The magnetization curve of the spin-1 Heisenberg ladder with staggered dimerization

Each cell n ∈ ℤ has spins aₙ and bₙ of length 1 (ħ = 1), and

H = H₀ − h Sᶻ_total, with H₀ = Σₙ [bₙ·aₙ₊₁ + 0.5 aₙ·bₙ₊₁ + 0.25 aₙ·bₙ].

Bound M, the ground state's Sᶻ per cell, for h ≥ 0.

Bounds on energies, M and h are rounded outwards (lower ones down, upper ones up). Widths come from the printed bounds.

Let e(h) be the ground-state energy per cell. At h = 2.4, the translates of

K = 0.1 b₁·a₂ + 0.9 b₂·a₃ + 0.5 a₁·b₂ + 0.25 a₂·b₂ − 0.6 aᶻ₁ − 0.4 aᶻ₂ − 1.4 aᶻ₃ − 0.1 bᶻ₁ − 2.3 bᶻ₂

add up to H. The lowest sectors of K begin at −3.622 for total Sᶻ = 1 (45 states), −3.703 for 2 (30), −3.71403 for 3 (15) and −3.626 for 4 (5). So e(2.4) ≥ −3.715.

Below, L ≤ e comes in the same way from clusters of up to six spins, with the best added operator that cancels between translates. These are separate certificates, which are not printed, and L(2.4) = −3.627 improves on the bound from K. A matrix-product state with ⟨H₀⟩ ≤ ε and magnetization m (both rounded safely) gives e ≤ U = ε − hm, rounded up. Reversing all spins shows that M ≥ 0 for h > 0. A ground state at h is a trial state at h′, so (h′ − h)M ≤ U(h) − L(h′), and the best h′ on each side gives the last column. A cluster certificate proves M = 2 for h > 3.501.

h | ε | m | U | L | proved M
0 | −2.3195 | 0 | −2.3195 | −2.459 | within ±0.25
0.3 | −2.3044 | 0.0856 | −2.33 | −2.459 | 0 to 0.37
0.6 | −2.2495 | 0.2068 | −2.3735 | −2.469 | 0 to 0.48
0.9 | −2.1461 | 0.3442 | −2.4558 | −2.548 | 0 to 0.63
1.2 | −1.9876 | 0.4948 | −2.5813 | −2.658 | 0.18 to 0.77
1.5 | −1.7701 | 0.6558 | −2.7538 | −2.832 | 0.34 to 0.95
1.8 | −1.493 | 0.8237 | −2.9756 | −3.041 | 0.52 to 1.09
2.1 | −1.1605 | 0.9942 | −3.2483 | −3.319 | 0.69 to 1.27
2.4 | −0.77 | 1.1677 | −3.5724 | −3.627 | 0.88 to 1.43
2.7 | −0.3067 | 1.3492 | −3.9495 | −4.011 | 1.07 to 1.59
3 | 0.2475 | 1.5435 | −4.383 | −4.426 | 1.26 to 1.78
3.3 | 0.9442 | 1.7645 | −4.8786 | −4.917 | 1.50 to 1.91
3.6 | 1.75 | 2 | −5.45 | −5.45 | 2

The trial magnetization rises at every step of this grid until it saturates.

At h = 1.8, the rows 1.2 and 2.4 give (−2.658 + 2.9756)/0.6 ≤ M ≤ (−2.9756 + 3.627)/0.6. That interval depends on the cluster (a run of sites in the order a₁, b₁, a₂, …) as follows. The row a₁…a₃ beats the −3.715 of K on the same cluster, because K has only simple weights and no other added operator.

best of up to three clusters of each length, by the sum of both L | L(1.2) | L(2.4) | M(1.8) | width, as a part of saturation | time
a₁…b₂ | −3.06 | −3.897 | 0 to 1.54 | 77% | 0.2 s
a₁…a₃ | −2.786 | −3.683 | 0.31 to 1.18 | 44% | 0.5 s
first table (up to 6 spins) | −2.658 | −3.627 | 0.52 to 1.09 | 29% | 3 s

The rounded table can't prove an exactly flat plateau, but it limits how wide one can be. A state of magnetization M has ⟨H₀⟩ ≥ L + hM for every row of the first table. To be a ground state it must lie at or below every trial energy, which is possible only between the fields listed here for chosen values of M.

M | ⟨H₀⟩ ≥ | lowest h | highest h
0 | −2.459 | 0 | (−2.1461 + 2.459)/0.3442 ≤ 0.91
1 | −1.219 | (−1.219 + 1.7701)/(1 − 0.6558) ≥ 1.60 | (−0.3067 + 1.219)/(1.3492 − 1) ≤ 2.62